A local average in the hard-core lattice gas on the hyperhoneycomb lattice with two types of bond

The infinite hyperhoneycomb lattice has sites A, B, C and D in each cell (x,y,z). With a bare letter meaning cell 0, the bonds of type 1 are the translates of A–B, A–B(0,−1,0), A–D(0,0,−1), C–D and C–D(−1,0,0); those of type 2 are the translates of B–C. Each site holds n = 0 or 1 particles. The Boltzmann weight has a factor (1 − nᵢnⱼ) for each bond of type 1, (3/2)^(nᵢnⱼ) for each bond of type 2 and (1/2)^nᵢ for each site. Bound ⟨nᵢ⟩ on site C, averaged over the lattice's symmetries, in any periodic Gibbs state.

Bounds are rounded outwards (lower ones down, upper ones up), and the gaps between them come from the printed numbers.

Averaging over lattice symmetries keeps a state Gibbs. In a Gibbs state any finite set of free sites has Boltzmann probabilities given its boundary (the Dobrushin–Lanford–Ruelle equations), but the boundary's distribution is unknown. So any quantity's average lies between its least and greatest conditional mean, and terms that average to zero by symmetry may be added to it first. The tables give these conditional means, with one boundary state for each distinct row of means, and in each ⟨X⟩ is the wanted average. Boundary states that break an exclusion, or leave the free sites no allowed state, cannot occur and are left out.

Let site 0 = B be free, with the boundary 1 = A, 2 = A(0,1,0), 3 = C. Take X = n₀ and Y = n₃. By symmetry ⟨X⟩ = ⟨Y⟩.
boundary | odds 0:1 | X | Y | X − (X − Y) | X + (1/9)(X − Y)
000 | 2:1 | 1/3 | 0 | 0 | 10/27
001 | 4:3 | 3/7 | 1 | 1.000 | 0.365
010 | 1:0 | 0 | 0 | 0 | 0
011 | 1:0 | 0 | 1 | 1.000 | −0.111
X − (X − Y) is least at 000 and 010, so ⟨X⟩ ≥ 0. X + (1/9)(X − Y) is greatest at 000, so ⟨X⟩ ≤ 10/27.

Let sites 0 = B(0,−1,0) and 1 = A be free, with the boundary 2 = A(0,−1,0), 3 = C(0,−1,0), 4 = B, 5 = D(0,0,−1). Take X = n₀, Y = n₁, V = n₂ and W = n₃. By symmetry ⟨Y⟩ = ⟨V⟩ and ⟨X⟩ = ⟨W⟩.
boundary | odds 00:01:10 | X | Y | V | W | X − (3/11)(Y − V) | X − (7/19)(Y − V) + (2/19)(X − W)
0000 | 2:1:1 | 1/4 | 1/4 | 0 | 0 | 2/11 | 0.184
0001 | 2:0:1 | 1/3 | 0 | 0 | 0 | 0.333 | 7/19
0100 | 4:2:3 | 1/3 | 2/9 | 0 | 1 | 0.273 | 0.181
0101 | 4:0:3 | 3/7 | 0 | 0 | 1 | 0.429 | 7/19
1000 | 2:1:0 | 0 | 1/3 | 1 | 0 | 2/11 | 0.246
1001 | 1:0:0 | 0 | 0 | 1 | 0 | 0.273 | 7/19
1100 | 2:1:0 | 0 | 1/3 | 1 | 1 | 2/11 | 0.140
1101 | 1:0:0 | 0 | 0 | 1 | 1 | 0.273 | 0.263
X − (3/11)(Y − V) is least at 0000, 1000 and 1100, so ⟨X⟩ ≥ 2/11. X − (7/19)(Y − V) + (2/19)(X − W) is greatest at 0001, 0101 and 1001, so ⟨X⟩ ≤ 7/19.

Let sites 0 = B(0,−1,0), 1 = A and 2 = B be free, with the boundary 3 = A(0,−1,0), 4 = C(0,−1,0), 5 = D(0,0,−1), 6 = A(0,1,0), 7 = C. Take X = (n₀ + n₂)/2, Y = n₁, V = (n₃ + n₅ + n₆)/3 and W = (n₃ + n₆)/2. By symmetry ⟨Y⟩ = ⟨V⟩ and ⟨Y⟩ = ⟨W⟩.
boundary | odds 000:001:010:100:101 | X | Y | V | W | X + (13/45)(Y − V) − (13/25)(Y − W) | X + (7/22)(Y − V) − (7/11)(Y − W)
00000 | 4:2:2:2:1 | 3/11 | 2/11 | 0 | 0 | 571/2475 | 0.215
00001 | 8:6:4:4:3 | 8/25 | 4/25 | 0 | 0 | 0.283 | 0.269
00010 | 2:0:1:1:0 | 1/8 | 1/4 | 1/3 | 1/2 | 0.231 | 0.258
00100 | 4:2:0:2:1 | 1/3 | 0 | 1/3 | 0 | 0.237 | 0.227
00101 | 8:6:0:4:3 | 8/21 | 0 | 1/3 | 0 | 0.285 | 0.275
00110 | 2:0:0:1:0 | 1/6 | 0 | 2/3 | 1/2 | 0.234 | 0.273
01001 | 16:12:8:12:9 | 7/19 | 8/57 | 0 | 0 | 0.336 | 203/627
01010 | 4:0:2:3:0 | 1/6 | 2/9 | 1/3 | 1/2 | 0.279 | 0.308
01101 | 16:12:0:12:9 | 3/7 | 0 | 1/3 | 0 | 0.332 | 0.323
01110 | 4:0:0:3:0 | 3/14 | 0 | 2/3 | 1/2 | 0.282 | 0.320
10010 | 2:0:1:0:0 | 0 | 1/3 | 2/3 | 1 | 0.250 | 0.318
10110 | 1:0:0:0:0 | 0 | 0 | 1 | 1 | 0.231 | 0.318
X + (13/45)(Y − V) − (13/25)(Y − W) is least at 00000, so ⟨X⟩ ≥ 571/2475. X + (7/22)(Y − V) − (7/11)(Y − W) is greatest at 01001, so ⟨X⟩ ≤ 203/627.

Using every such identity gives a linear program for the boundary states' probabilities. Each row below adds one set of free sites, which replaces any that it contains. Gaps are relative to |⟨nᵢ⟩|, which is 0.254 at the last row's midpoint.
region added | unknowns | ⟨nᵢ⟩ ≥ | ⟨nᵢ⟩ ≤ | gap | time
each single site | 12 | 0.166 | 0.339 | 68% | 0.01 s
B, C | 12 | 0.166 | 0.339 | 68% | <0.01 s
B(0,−1,0), A | 22 | 0.243 | 0.264 | 8.3% | 0.01 s
D(0,0,−1), A | 28 | 0.244 | 0.264 | 7.9% | 0.02 s
B(0,−1,0), A, B | 32 | 0.2510 | 0.2593 | 3.3% | 0.02 s
B(0,−1,0), C(0,−1,0), A | 50 | 0.2510 | 0.2581 | 2.8% | 0.03 s
B(0,−1,0), C(0,−1,0), A, B | 54 | 0.2527 | 0.2578 | 2.0% | 0.02 s
B(0,−1,0), C(0,−1,0), A, B, C | 54 | 0.2528 | 0.2578 | 2.0% | 0.02 s
C(0,0,−1), D(0,0,−1), C(1,0,−1), B(0,−1,0), A, B | 103 | 0.2532 | 0.2572 | 1.6% | 0.03 s
B(0,−1,0), C(0,−1,0), A, B, A(0,1,0), B(0,1,0), C(0,1,0) | 279 | 0.2535 | 0.2547 | 0.47% | 0.2 s

In row 9, the range is [0.0000, 0.3685] from one region and its own symmetries alone, [0.2511, 0.2617] with identities between single sites and [0.2532, 0.2572] with those between pairs. With the weight (3/2)^(nᵢnⱼ) changed to w^(nᵢnⱼ), row 9 gives [0.2378, 0.2412] at w = 8/7, [0.2425, 0.2460] at w = 5/4, [0.2742, 0.2791] at w = 2 and [0.3145, 0.3210] at w = 3.